24 spin-polarized electrons on Haldane's sphere at 2l = 41 with V₁ and V₃ repulsion

N = 24 spin-polarized electrons share the 42 orbitals of one Landau level on a sphere, a finite shell with l = 41/2. That is the value 2l = (5/3) N + 1 of Jain's ν = 3/5 state. With n_m the number of pairs of angular momentum 2l − m (m odd), and Haldane's pseudopotentials V_m as coefficients,
H = n₁ + 0.25 n₃.
Bound the ground-state energy E.

Bounds are rounded outwards (lower ones down, upper ones up), and the certificate's constant down. Gaps come from the printed numbers, and the shares of the excess are rounded to sum to 100%.

The 21 numbers n_m ≥ 0 sum to 276. Spread evenly over the pair states they give 32.14, the mean energy of all 3.5×10¹¹ states. The occupations 100011111111000000001111111111000000111110 of the L_z orbitals give E ≤ 26.11. An unrestricted determinant (0.7 s) gives E ≤ 25.22. Gaps to the best upper bound are given as shares of the 6.92 gained below that mean.

Minimizing ⟨H⟩ over mean n_m, under conditions that every state obeys, bounds E from below. The rank-k density multipole has the square G_k = 24 + 2 Σ R_k(m) n_m ≥ 0, where the 6j symbol in R_k(m) = 42(−1)^m{41/2 41/2 41−m; 41/2 41/2 k} makes it a polynomial in x = (41 − m)(42 − m)/881.5 − 1: R₁ = x, R₂ = (5289 x² + 6 x − 1763)/3520. The 18 holes form h_m = n_m − (1/7) w_m ≥ 0 pairs in a channel of w_m states, so n₁ ≥ 81/7, n₃ ≥ 11, n₅ ≥ 73/7 and so on.
The G_k with k ≤ 3 leave the bound at the trivial 0.
With G₁, …, G₄ alone, the minimum 11.45 has n₃ ≈ 45.83, n₅ ≈ 64.84, n₁₇ ≈ 101.49, n₁₉ ≈ 34.65 and n₄₁ ≈ 29.19, where R₄ ≈ −0.427, −0.316, 0.043, −0.158, 1.000 and G₁ = G₂ = G₃ = G₄ = 0. Dually, with rounded multipliers, every V_m ≥ 0.0995 + 0.3335 R₁ + 0.4398 R₂ + 0.3835 R₃ + 0.1777 R₄, and Σ R_k n_m ≥ −12, so E ≥ 276·0.0995 − 12·1.3345 ≥ 11.44.
With G₁, …, G₅ alone, the minimum 18.36 has n₁ ≈ 0.0947, n₃ ≈ 73.07, n₅ ≈ 11.57, n₁₃ ≈ 117.15, n₂₇ ≈ 40.24 and n₂₉ ≈ 33.87, where R₅ ≈ −0.226, −0.355, 0.048, −0.136, 0.422, 0.366 and G₁ = G₂ = G₃ = G₄ = G₅ = 0. Dually, again with rounded multipliers, every V_m ≥ 0.1529 + 0.4397 R₁ + 0.5539 R₂ + 0.5113 R₃ + 0.3275 R₄ + 0.1550 R₅, so E ≥ 276·0.1529 − 12·1.9874 ≥ 18.35.
With G₁, …, G₆ alone, the minimum 19.21 has n₁ ≈ 19.22, n₅ ≈ 87.57, n₁₃ ≈ 0.480, n₁₅ ≈ 105.70, n₂₇ ≈ 7.96, n₂₉ ≈ 53.16 and n₄₁ ≈ 1.91, where R₆ ≈ −0.384, 0.312, −0.282, −0.087, −0.310, −0.416, 1.000 and G₁ = G₂ = G₃ = G₄ = G₅ = G₆ = 0.
With G₁, …, G₈ alone, the minimum 19.22 has n₁ ≈ 19.17, n₃ ≈ 0.213, n₅ ≈ 87.32, n₁₃ ≈ 1.13, n₁₅ ≈ 105.01, n₂₇ ≈ 8.92, n₂₉ ≈ 52.22 and n₄₁ ≈ 2.02, where R₈ ≈ −0.447, 0.321, 0.017, 0.236, −0.023, 0.171, −0.123, 1.000 and G₁ = G₂ = G₃ = G₄ = G₅ = G₆ = G₈ = 0.
Each row gives the bound, and the multipole that its minimum violates most, both from unrounded n_m.
conditions | E ≥ | gap | worst multipole | time
G_k, k ≤ 3 | 0.00 | 364% | G₄ = −167 | 1 ms
G_k, k ≤ 4 | 11.45 | 199% | G₅ = −147 | 2 ms
G_k, k ≤ 5 | 18.36 | 99% | G₆ = −104 | 3 ms
G_k, k ≤ 6 | 19.21 | 87% | G₉ = −105 | 3 ms
G_k, k ≤ 8 | 19.22 | 87% | G₉ = −105 | 4 ms
G_k, k ≤ 10 | 19.80 | 78% | G₁₈ = −46 | 5 ms
G_k, k ≤ 12 | 20.00 | 75% | G₂₀ = −40 | 7 ms
G_k, k ≤ 16 | 20.04 | 75% | G₂₀ = −34 | 10 ms
G_k, k ≤ 20 | 20.21 | 72% | G₂₁ = −32 | 40 ms
G_k, k ≤ 28 | 20.29 | 71% | G₂₉ = −15 | 0.1 s
G_k, k ≤ 41 | 20.34 | 71% | all ≥ 0 | 0.2 s
all G_k, holes | 20.52 | 68% | all ≥ 0 | 0.2 s

A rounded certificate for the full linear program subtracts
0.2187 G₁ + 0.2801 G₂ + 0.2544 G₃ + 0.1667 G₄ + 0.0747 G₅ + 0.0153 G₆ + 0.0016 G₉ + 0.0061 G₁₆ + 0.0098 G₁₇ + 0.0104 G₁₈ + 0.0063 G₁₉ + 0.004 G₂₀ + 0.0008 G₃₂ + 0.0201 h₇ + 0.0224 h₉ + 0.0016 h₁₉ + 0.0022 h₂₁ + 0.0028 h₃₅ + 0.0093 h₃₇ + 0.0092 h₃₉
from H, leaving the constant −24.72058 and pair energies ≥ 0.16384. So E ≥ 276·0.16384 − 24.72058 ≥ 20.49. The best trial state's excess of 4.73 over that sits, by unrounded values, in G₃ (24%), G₄ (23%), G₂ (14%), G₅ (14%), h₇ (5%) and h₉ (4%), with the other 16% in smaller terms. The unrounded certificate, which isn't printed, proves the stronger 20.52.

For cubic O, O†O + OO† has no three-body part, so it constrains the n_m too. Its positivity for O = a†a†a† (T1: 57 blocks up to 7×7, 0.2 s) gives 21.74 (gap 50%). Adding O = a†a†a (T2: 61 blocks up to 21×21, 0.8 s) gives 22.73 (gap 36%). In all, 22.73 ≤ E ≤ 25.22, with the lower bound from the run with T2, whose own certificate isn't printed.

The mean n_m for m ≤ 19 at each optimum, and the structure factor from all the unrounded n_m (uncertified):
m | x | spread evenly | linear program | + T1, T2 | best trial
1 | 0.86 | 25.97 | 12.47 | 14.58 | 18.08
3 | 0.68 | 24.68 | 32.21 | 32.63 | 28.55
5 | 0.51 | 23.40 | 40.57 | 27.58 | 26.81
7 | 0.35 | 22.12 | 9.86 | 19.32 | 20.30
9 | 0.20 | 20.84 | 9.29 | 17.48 | 18.26
11 | 0.06 | 19.55 | 20.44 | 19.00 | 19.37
13 | −0.08 | 18.27 | 22.33 | 21.04 | 20.39
15 | −0.20 | 16.99 | 31.34 | 19.39 | 19.50
17 | −0.32 | 15.71 | 19.87 | 17.19 | 16.93
19 | −0.43 | 14.43 | 6.43 | 14.02 | 13.96
G_k/24 for k = 1, …, 12, linear program: 0, 0, 0, 0, 0, 0, 2.92, 1.46, 0, 0.53, 0.59, 0.58.
+ T1, T2: 0.00, 0.02, 0.05, 0.11, 0.23, 0.57, 1.49, 1.07, 0.82, 0.70, 0.61, 0.52.
Best trial: 0.04, 0.10, 0.18, 0.28, 0.37, 0.47, 1.25, 0.81, 0.61, 0.61, 0.56, 0.53.

Adding ⟨H⟩ ≤ 25.22 and extremizing each quantity proves that every ground state has 13.88 ≤ ⟨n₁⟩ ≤ 21.20, 16.10 ≤ ⟨n₃⟩ ≤ 37.65, 2.60 ≤ ⟨G₇⟩ ≤ 50.10 and G₁ ≤ 11.9. As L(L + 1) = 440.75 G₁, its angular momentum is L ≤ 71, out of a possible 216.